A three-state model of the dipole moment μ_z of p-quinone methide, bounded by hand

p-Quinone methide, C₇H₆O, is the planar ring C(O)–CH–CH–C(CH₂)–CH–CH, numbered 1 to 6 in that order, with O7 on C1 and C8 on C4. The ring atoms lie on a circle in the yz plane, with z pointing from its centre to C1 and numbers increasing from +z towards +y, and outside bonds are radial (120° angles within substituents). Its bonds, and their symmetric copies, are C1–C2 = 1.48, C2–C3 = 1.36, C3–C4 = 1.46, C1–O7 = 1.23, C4–C8 = 1.36 and C–H = 1.09 Å. Take the Coulomb Hamiltonian Ĥ of 8 π electrons (48 more are frozen) in 8 orbitals: π₁² π₂² π₃² π₄² of Hartree–Fock (RHF) in cc-pVDZ, and the 4 virtual π combinations closest to the STO-3G space. A is the dipole moment μ_z, Σqz over all charges q, about the centre of nuclear charge (in D).

Keep only the RHF determinant Φ and the normalized parts π₄² → π₅² of ĤΦ and π₄ → π₅ of AΦ. In that order, rounding defines a finite model. With rows separated by semicolons, the energy above Φ's, in 0.01 Eh, is
H = [0, 7, 0; 7, 50, 0; 0, 0, 31],
and A = −5.041 + 0.1B, with
B = [0, 0, 87; 0, −14, 87; 87, 87, −7].
Enclose ⟨B⟩ in the lowest eigenvector ψ of H, whose eigenvalue is E₀. Bounds are rounded outwards.

The bounds on s² and 2sΔ, and the second proof's energy U, are rounded up before they are used. Widths and the percentage come from the printed numbers.

Without its first row and column, H has Gershgorin discs that start at 50 and 31. By interlacing, its second eigenvalue is at least β = 31. The discs of B give −181 ≤ B ≤ 167. A trial vector with mean energy U and variance σ² is within an angle of ψ whose sine s obeys s² ≤ σ²/(σ² + (β − U)²). If B has mean b and variance Δ² in it, splitting ψ along and across it gives b − 2sΔ − s²(b + 181) ≤ ⟨B⟩ ≤ b + 2sΔ + s²(167 − b).

Φ itself has U = b = 0, σ² = 7² = 49 and Δ² = 87² = 7569. So s² ≤ 49/(49 + 31²) ≈ 0.0486, 2sΔ ≤ 38.4, and ⟨B⟩ lies in [−48, 47].

First-order perturbation theory gives (1, −7/50, 0/31), and 20 times that rounds to v = (20, −3, 0). Then v·v = 409, Hv = (−21, −10, 0) and Bv = (0, 42, 1479), so U = −390/409 ≈ −0.953545, σ² = 541/409 − U² ≈ 0.41349, b = −126/409 ≈ −0.308 and Δ² = 2189205/409 − b² ≈ 5352. So s² ≤ 0.41349/(0.41349 + 31.954²) ≈ 0.000405, 2sΔ ≤ 2.95, and ⟨B⟩ lies in [−3.4, 2.8].

Correcting each entry but the first by its residual over H_ii − U gives (20, −3 + 12.9/51, 0/32), and 5 times that rounds to v = (100, −14, 0). Then v·v = 10196, Hv = (−98, 0, 0) and Bv = (0, 196, 7482), so U = −9800/10196 ≈ −0.9611612, σ² = 9604/10196 − U² ≈ 0.018107, b = −2744/10196 ≈ −0.269 and Δ² = 56018740/10196 − b² ≈ 5494. So s² ≤ 0.018107/(0.018107 + 31.961²) ≈ 1.78×10⁻⁵, 2sΔ ≤ 0.626, and ⟨B⟩ lies in [−0.9, 0.4].

Correcting each entry but the first by its residual over H_ii − U gives (100, −14 + 13.5/51, 0/32), and 5 times that rounds to v = (500, −69, 0). Then v·v = 254761, Hv = (−483, 50, 0) and Bv = (0, 966, 37497), so U = −244950/254761 ≈ −0.96148940, σ² = 235789/254761 − U² ≈ 0.0010683, b = −66654/254761 ≈ −0.262 and Δ² = 1406958165/254761 − b² ≈ 5523. So s² ≤ 0.0010683/(0.0010683 + 31.961²) ≈ 1.05×10⁻⁶, 2sΔ ≤ 0.153, and ⟨B⟩ lies in [−0.42, −0.10].

A second proof needs no gap. If H + λB − L is positive, its mean in ψ gives λ⟨B⟩ ≥ L − E₀ ≥ L − U, with U = −0.96148 from the last v. Each L is just under the lowest eigenvalue of H + λB, found numerically, at the best of 12 round λ of each sign. For λ = 0.001 and L = −0.96195 that matrix is [0.96195, 7, 0.087; 7, 50.94795, 0.087; 0.087, 0.087, 31.95495]. Eliminating from the last row up, exactly but shown rounded, leaves [0.961713, 6.999763; 6.999763, 50.947713], and finally 0.961713 − 6.999763²/50.947713 ≈ 8×10⁻⁶. All pivots are positive, so ⟨B⟩ ≥ (−0.96195 + 0.96148)/0.001 = −0.47.

For λ = −0.001 and L = −0.96143 that matrix is [0.96143, 7, −0.087; 7, 50.97543, −0.087; −0.087, −0.087, 31.96843]. Eliminating from the last row up, exactly but shown rounded, leaves [0.961193, 6.999763; 6.999763, 50.975193], and finally 0.961193 − 6.999763²/50.975193 ≈ 6×10⁻⁶. All pivots are positive, so ⟨B⟩ ≤ (−0.96143 + 0.96148)/(−0.001) = −0.05.

The first proof's best interval is 1.3 times narrower than the second's. Together they put ⟨B⟩ in [−0.42, −0.1], and this model's ⟨A⟩ in [−5.083, −5.051] D. Diagonalization (uncertified) gives E₀ = −0.96151, a second eigenvalue of 31.0 against β = 31, and ⟨B⟩ = −0.259, of whose size the width is 124%. With all ¹A₁ states of these orbitals, ⟨A⟩ would be −3.71; the bounds cover neither the truncation nor the rounding.